Ising model on the two-sublattice honeycomb lattice, with J₁, J₂, J₂′, J₄ and h

The infinite two-sublattice honeycomb lattice consists of the integer points (x, y) with x − y ≡ 1 (type A) or 2 (type B) mod 3, with metric R² = x² + xy + y². Each site has a spin σ = ±1, and H = Σ J σᵢσⱼ − Σ h σᵢ, counting each pair once, with couplings labelled by symmetry class.

class | R² | example | pairs per site
1 | 1 | (1,0) to (0,1), A–B | 3/2
2 | 3 | (1,0) to (0,2), A–A | 3/2
2′ | 3 | (2,0) to (0,1), B–B | 3/2
4 | 7 | (−2,0) to (0,1), A–B | 3

Bound the ground-state energy per site, E₀, for (J₁, J₂, J₂′, J₄, h) = (−5, −2, 2, 1, 1), (8, 3, −3, −1, 1), (12, 5, −2, −2, 15), (−5, 1, 1, 1, 1), (5, −1, 1, −1, 10) and (−8, 6, 1, 5, 29).

With spatial averages M = ⟨σ⟩ and C = ⟨σᵢσⱼ⟩, the energy per site is E = (3/2)J₁C₁ + (3/2)J₂C₂ + (3/2)J₂′C₂′ + 3J₄C₄ − (1/2)hM_A − (1/2)hM_B. An inequality that holds in every state of a small cluster can be averaged over all the cluster's symmetry images. That makes it a linear constraint on these moments in any configuration, periodic or not. Below, a, b, c, … are the values on a cluster's sites, in order, and brackets give the classes of their pairs. Each step adds a constraint that the last optimum violates, and minimizes E again. The steps were picked from a wider search, with the final certificate known.

For (−5, −2, 2, 1, 1), E = −(1/2)M_A − (1/2)M_B − (15/2)C₁ − 3C₂ + 3C₂′ + 3C₄. Term by term, E ≥ −35/2 at the moments (M_A, M_B, C₁, C₂, C₂′, C₄) = (1, 1, 1, 1, −1, −1).
On the pair a (−2,0), b (0,1) [types AB; in class 4], L₁ = ⟨(1−a)(1−b)⟩ = 1 − M_A − M_B + C₄ ≥ 0. It was −2 at the last optimum; now linear programming gives E ≥ −33/2 at (1, −1, 1, 1, −1, −1).
On the triangle a (1,0), b (2,0), c (0,1) [types ABB; ab, ac in class 1; bc in 2′], ⟨(b+c−a)²⟩ = 3 − 4C₁ + 2C₂′ ≥ 1, as the sum is odd, so L₂ = 1 − 2C₁ + C₂′ ≥ 0. It was −2; now E ≥ −21/2 at (1, −1, 1, 1, 1, −1).
On (0,−1), (1,0), (2,0) [types AAB; bc in 1; ab in 2; ac in 4], (a−b+c)² ≥ 1 gives L₃ = 1 − C₁ − C₂ + C₄ ≥ 0. It was −2; now E ≥ −13/2 at (1, 0, 0, 1, −1, 0).
On (1,−1), (2,0), (0,1) [types BBB; all pairs in class 2′], (a+b+c)² ≥ 1 gives L₄ = 1 + 3C₂′ ≥ 0. It was −2; now E ≥ −37/6 at (1, 1/3, 1/3, 1, −1/3, 1/3).
The certificate is E + 37/6 = (1/2)L₁ + (5/2)L₂ + (5/2)L₃ + (1/6)L₄ + (1/2)(1 − C₂), in which no term is negative. From above, a search of periodic cells suggests σ = −1 only at (0,1), with periods (3,0), (0,3) (6-site √3×√3 cell). Per cell 3 of 9, 0 of 9, 6 of 9 and 6 of 18 pairs are antiparallel, which matches the optimum, so E₀ = −37/6.
Relative to the ordering energy (a uniformly random configuration’s energy minus this one’s), 37/6, the gap went 184%, 168%, 70%, 5.4%, 0, and dropping one constraint reopens it to 5.4% (L₁), 54% (L₂), 70% (L₃) or 5.4% (L₄). For general couplings the multipliers are h/2 on L₁, (h − 3J₁ − 6J₄)/4 on L₂, (6J₄ − h)/2 on L₃, (3J₁ + 6J₂′ + 6J₄ − h)/12 on L₄, 0 on (1 − M_A) and (h − 3J₂ − 6J₄)/2 on (1 − C₂). Varying h alone, the proof holds for 0 ≤ h ≤ 3. Above 3 the structure is beaten by σ = +1 everywhere, with moments (1, 1, 1, 1, 1, 1).

For (8, 3, −3, −1, 1), E = −(1/2)M_A − (1/2)M_B + 12C₁ + (9/2)C₂ − (9/2)C₂′ − 3C₄. With L₁ to L₄, E ≥ −25 at (1, 1, −1, −1, 1, 1).
On (1,0), (0,1) [types AB; in class 1], L₅ = ⟨(1−a)(1−b)⟩ = 1 − M_A − M_B + C₁ ≥ 0. It was −2; now E ≥ −24 at (1, −1, −1, −1, 1, 1).
On (1,0), (0,1), (0,2) [types ABA; ab, bc in 1; ac in 2], (a+b+c)² ≥ 1 gives L₆ = 1 + 2C₁ + C₂ ≥ 0. It was −2; now E ≥ −15 at (1, −1, −1, 1, 1, 1).
On (−1,0), (0,1), (0,2) [types BBA; bc in 1; ab in 2′; ac in 4], (b+c−a)² ≥ 1 gives L₇ = 1 + C₁ − C₂′ − C₄ ≥ 0. It was −2; now E ≥ −19/2 at (1, 0, 0, −1, 1, 0).
On (1,0), (−1,1), (0,2) [types AAA; all pairs in class 2], (a+b+c)² ≥ 1 gives L₈ = 1 + 3C₂ ≥ 0. It was −2; now E ≥ −28/3 at (1, −1/3, −1/3, −1/3, 1, −1/3).
The certificate is E + 28/3 = (1/2)L₅ + (17/4)L₆ + 3L₇ + (1/12)L₈ + (3/2)(1 − C₂′). Take σ = −1 only at (1,0), (0,2), with periods (3,0), (0,3) (6-site √3×√3 cell). Per cell 6 of 9, 6 of 9, 0 of 9 and 12 of 18 pairs are antiparallel, and the moments are (−1/3, 1, −1/3, −1/3, 1, −1/3), so E₀ = −28/3.
Relative to the ordering energy, 28/3, the gap went 168%, 157%, 61%, 1.8%, 0, and dropping one constraint reopens it to 61% (L₆), 61% (L₇) or 1.8% (L₈). Dropping just L₅ costs nothing. The simpler choice of σ = +1 on type A and σ = −1 on type B has moments (1, −1, −1, 1, 1, −1), so the certificate's nonzero term is L₈ = 4, and it lies (1/12)·4 = 1/3 above the lower bound.

For (12, 5, −2, −2, 15), E = −(15/2)M_A − (15/2)M_B + 18C₁ + (15/2)C₂ − 3C₂′ − 6C₄. With L₁ to L₈, E ≥ −37/2 at (1, −1/3, −1/3, −1/3, −1/3, 1).
On (1,0), (3,1), (0,2) [types ABA; ac in 2; ab, bc in 4], (a−b+c)² ≥ 1 gives L₉ = 1 + C₂ − 2C₄ ≥ 0. It was −4/3; now E ≥ −33/2 at (1, −1/3, −1/3, −1/3, 1/3, 1/3).
On the centred triangle a (1,0), b (−1,1), c (0,1), d (0,2) [types AABA; ac, bc, cd in 1; ab, ad, bd in 2], ⟨(a+b+c+d−1)²⟩ = 5 − 6M_A − 2M_B + 6C₁ + 6C₂ ≥ 1, so L₁₀ = 2 − 3M_A − M_B + 3C₁ + 3C₂ ≥ 0. It was −8/3, but (−1/3, 1, −1/3, −1/3, 1/3, 1/3) still reaches −33/2.
On (2,0), (0,1) [types BB; in class 2′], L₁₁ = ⟨(1−a)(1−b)⟩ = 1 − 2M_B + C₂′ ≥ 0. It was −2/3; now E ≥ −63/4 at (0, 1/2, −1/2, 0, 0, 1/2).
On the centred triangle a (1,−1), b (1,0), c (2,0), d (0,1) [types BABB; ab, bc, bd in 1; ac, ad, cd in 2′], ⟨(a+b+c+d−1)²⟩ = 5 − 2M_A − 6M_B + 6C₁ + 6C₂′ ≥ 1, so L₁₂ = 2 − M_A − 3M_B + 3C₁ + 3C₂′ ≥ 0. It was −1; now E ≥ −213/14 at (−1/7, 5/7, −3/7, −1/7, 3/7, 1/7).
The certificate is E + 213/14 = (33/28)L₅ + (12/7)L₆ + 6L₇ + (27/14)L₁₀ + (39/28)L₁₁ + (15/28)L₁₂. Take σ = −1 only where 4x − y ≡ 1, 4, 7, 14, 16 mod 21 (14-site √7×√7 cell). Per cell 15 of 21, 12 of 21, 6 of 21 and 18 of 42 pairs are antiparallel, which matches the optimum, so E₀ = −213/14.
Relative to the ordering energy, 213/14, the gap went 22%, 8.5%, 8.5%, 3.5%, 0, and dropping one constraint reopens it to 2.4% (L₅), 15% (L₆), 28% (L₇), 8.5% (L₁₀), 4.1% (L₁₁) or 3.5% (L₁₂). As M_B = 5/7 − (3/7)L₅ − (3/14)L₆ + (1/14)L₁₀ − (9/14)L₁₁ + (3/14)L₁₂, any configuration within ε of E₀ has 5/7 − (6/13)ε ≤ M_B ≤ 5/7 + (2/5)ε.

For (−5, 1, 1, 1, 1), E = −(1/2)M_A − (1/2)M_B − (15/2)C₁ + (3/2)C₂ + (3/2)C₂′ + 3C₄. With L₁ to L₁₂, E ≥ −47/6 at (1, −1/3, 1, −1/3, 1, −1/3).
On the sites of L₆, (a−b+c)² ≥ 1 gives L₁₃ = 1 − 2C₁ + C₂ ≥ 0. It was −4/3; now E ≥ −13/2 at (1, −1, 1/3, −1/3, −1/3, −1).
On (2,0), (0,1), (1,3) [types BBA; ab in 2′; ac, bc in 4], (a+b+c)² ≥ 1 gives L₁₄ = 1 + C₂′ + 2C₄ ≥ 0. It was −4/3; now E ≥ −11/2 at (1, −1/2, 1/2, 0, 0, −1/2).
On the sites of L₁₀, ⟨(a+b−c+d−1)²⟩ = 5 − 6M_A + 2M_B − 6C₁ + 6C₂ ≥ 1, so L₁₅ = 2 − 3M_A + M_B − 3C₁ + 3C₂ ≥ 0. It was −3, but (1/4, 1/4, 1/2, 0, 0, −1/2) still reaches −11/2.
On (0,1), (3,1), (0,4) [types BBB; all pairs in a further class 5′, with R² = 9], (a+b+c)² ≥ 1 gives 1 + 3C₅′ ≥ 0. On a (1,0), b (0,1), c (3,1), d (0,2) [types ABBA; ab, bd in 1; ad in 2; ac, cd in 4; bc in 5′], ⟨(a−b+c+d−1)²⟩ = 5 − 4M_A − 4C₁ + 2C₂ + 4C₄ − 2C₅′ ≥ 1, so 2 − 2M_A − 2C₁ + C₂ + 2C₄ − C₅′ ≥ 0. Adding these two with weights 1 and 3 cancels C₅′ and leaves L₁₆ = 7 − 6M_A − 6C₁ + 3C₂ + 6C₄ ≥ 0. It was −1/2, but (1/6, 1/3, 1/2, 0, 0, −1/2) still reaches −11/2.
On the sites of L₁₂, ⟨(a−b+c+d−1)²⟩ = 5 + 2M_A − 6M_B − 6C₁ + 6C₂′ ≥ 1, so L₁₇ = 2 + M_A − 3M_B − 3C₁ + 3C₂′ ≥ 0. It was −1/3; now E ≥ −49/9 at (1/6, 2/9, 1/2, 0, 0, −1/2).
On a (1,0), b (2,0), c (0,1), d (2,1), e (3,1), f (0,2), g (1,3) [types ABBABAA], add these lines, whose means follow the arrows:
  −ab − 2(ac + bd + cf) − 3de → −10C₁
  2af − (ad + df) − 2dg → −2C₂
  3bc + be → 4C₂′
  2(ae + bg + cg + ef) → 8C₄
  2eg − (bf + cd) → 0, in a further class 3, with R² = 4
Over 2⁷ states the least sum is −8, so L₁₈ = 4 − 5C₁ − C₂ + 2C₂′ + 4C₄ ≥ 0. It was −1/2; now E ≥ −31/6 at (1/3, 1/3, 5/9, 1/9, 1/9, −1/3).
The certificate is E + 31/6 = (1/5)L₁ + (19/10)L₁₃ + (1/15)L₁₆ + (1/10)L₁₇ + (3/5)L₁₈. Take σ = −1 only at (0,−1), (1,−1), (−1,0), (1,0), (−1,1), (0,1), with periods (3,3), (−3,6) (18-site 3×3 cell). Per cell 6 of 27, 12 of 27, 12 of 27 and 36 of 54 pairs are antiparallel, which matches the optimum, so E₀ = −31/6.
Relative to the ordering energy, 31/6, the gap went 52%, 26%, 6.5%, 6.5%, 6.5%, 5.4%, 0, and dropping one constraint reopens it to 1.2% (L₁), 45% (L₁₃), 0.23% (L₁₆), 0.92% (L₁₇) or 5.4% (L₁₈). For general couplings the multipliers are (8h − 14J₁ − 28J₂ − 16J₂′ − 33J₄)/5 on L₁, (2h − 11J₁ − 7J₂ − 19J₂′ − 12J₄)/10 on L₁₃, (h − 2J₁ − 4J₂ − J₂′ − 6J₄)/2 on L₁₅, (16J₁ + 32J₂ + 14J₂′ + 42J₄ − 7h)/15 on L₁₆, (6J₁ + 12J₂ + 9J₂′ + 12J₄ − 2h)/10 on L₁₇ and (3h − 9J₁ − 18J₂ − 6J₂′ − 18J₄)/10 on L₁₈. Varying J₄ alone, the proof holds for 41/42 ≤ J₄ ≤ 1.

For (5, −1, 1, −1, 10), E = −5M_A − 5M_B + (15/2)C₁ − (3/2)C₂ + (3/2)C₂′ − 3C₄. With L₁ to L₁₈, E ≥ −65/6 at (1, −1/3, −1/3, 1, −1/3, 1).
On the sites of L₁, L₁₉ = ⟨(1−a)(1+b)⟩ = 1 − M_A + M_B − C₄ ≥ 0. It was −4/3; now E ≥ −19/2 at (1/2, 1/2, 0, 1, 0, 1).
On the sites of L₁₄, (a+b−c)² ≥ 1 gives L₂₀ = 1 + C₂′ − 2C₄ ≥ 0. It was −1; now E ≥ −37/4 at (1/2, 0, −1/2, 1, 0, 1/2).
On the sites of L₃, (b+c−a)² ≥ 1 gives L₂₁ = 1 + C₁ − C₂ − C₄ ≥ 0. It was −1; now E ≥ −167/22 at (7/11, 1/11, −3/11, 3/11, −1/11, 5/11).
On a (0,−1), b (1,−1), c (1,0), d (2,0), e (−1,1), f (0,1), g (0,2) [types ABABABA], add:
  −2(a + c + e) → −6M_A
  −2(b + f) → −4M_B
  2bc + ab + cd + cf + ef → 6C₁
  ac + ae + eg − cg → 2C₂
  bd + bf → 2C₂′
  −(bg + de) → −2C₄
  af − dg → 0, in class 3
Over 2⁷ states the least sum is −6, so L₂₂ = 3 − 3M_A − 2M_B + 3C₁ + C₂ + C₂′ − C₄ ≥ 0. It was −2/11; now E ≥ −15/2 at (5/7, 1/7, −1/7, 3/7, −1/7, 3/7).
The certificate is E + 15/2 = (13/4)L₅ + (1/4)L₁₂ + (1/4)L₂₀ + 2L₂₁ + (1/2)L₂₂. Take σ = −1 only where x − y ≡ 1, 5 mod 9 (6-site cell). Per cell 6 of 9, 4 of 9, 4 of 9 and 4 of 18 pairs are antiparallel, and the moments are (1/3, 1/3, −1/3, 1/9, 1/9, 5/9), so E₀ = −15/2.
Relative to the ordering energy, 15/2, the gap went 44%, 27%, 23%, 1.2%, 0, and dropping one constraint reopens it to 18% (L₅), 5.3% (L₁₂), 1.9% (L₂₀), 23% (L₂₁) or 1.2% (L₂₂). The simpler choice of σ = +1 everywhere has moments (1, 1, 1, 1, 1, 1), so the certificate's nonzero terms are L₁₂ = 4 and L₂₂ = 2, and it lies (1/4)·4 + (1/2)·2 = 2 above the lower bound.

For (−8, 6, 1, 5, 29), E = −(29/2)M_A − (29/2)M_B − 12C₁ + 9C₂ + (3/2)C₂′ + 15C₄. With L₁ to L₂₂, E ≥ −87/4 at (1/8, 3/8, 1/3, −1/3, 0, −1/2).
On a (0,−1), b (1,−1), c (−1,0), d (1,0), e (2,0), f (−1,1), g (0,1), k (0,2) [types ABBABABA], add:
  −(d + f) − 2k → −4M_A
  g − (b + c + e) → −2M_B
  de − (ab + ac + dg + fg + gk) → −4C₁
  ad + af + df + dk + fk → 5C₂
  bc − eg → 0, in class 2′
  ae + bk + ck + ef → 4C₄
  ek − ag → 0, in class 3
Over 2⁸ states the least sum is −5, so L₂₃ = 5 − 4M_A − 2M_B − 4C₁ + 5C₂ + 4C₄ ≥ 0. It was −5/4; now E ≥ −41/2 at (−1, 1, 1/3, −1/3, 1, −1).
On the sites of L₅, L₂₄ = ⟨(1+a)(1−b)⟩ = 1 + M_A − M_B − C₁ ≥ 0. It was −4/3; now E ≥ −285/14 at (1/7, 5/7, 3/7, −1/7, 3/7, −1/7).
The certificate is E + 285/14 = (71/7)L₁ + (9/28)L₁₁ + (41/14)L₁₃ + (11/28)L₁₇ + (17/14)L₂₃ + (3/28)L₂₄. Take σ = −1 only where 4x − y ≡ 1, 2, 7, 19 mod 21 (14-site √7×√7 cell). Per cell 6 of 21, 12 of 21, 6 of 21 and 24 of 42 pairs are antiparallel, which matches the optimum, so E₀ = −285/14.
Relative to the ordering energy, 285/14, the gap went 6.8%, 0.70%, 0, and dropping one constraint reopens it to 27% (L₁), 0.70% (L₁₁), 3.5% (L₁₃), 1.6% (L₁₇), 6.8% (L₂₃) or 0.70% (L₂₄). As M_B = 5/7 − (2/7)L₁ − (9/14)L₁₁ − (5/14)L₁₃ + (3/14)L₁₇ + (1/14)L₂₃ − (3/14)L₂₄, any configuration within ε of E₀ has 5/7 − 2ε ≤ M_B ≤ 5/7 + (6/11)ε.

The searches whose results were kept took 0.8 s.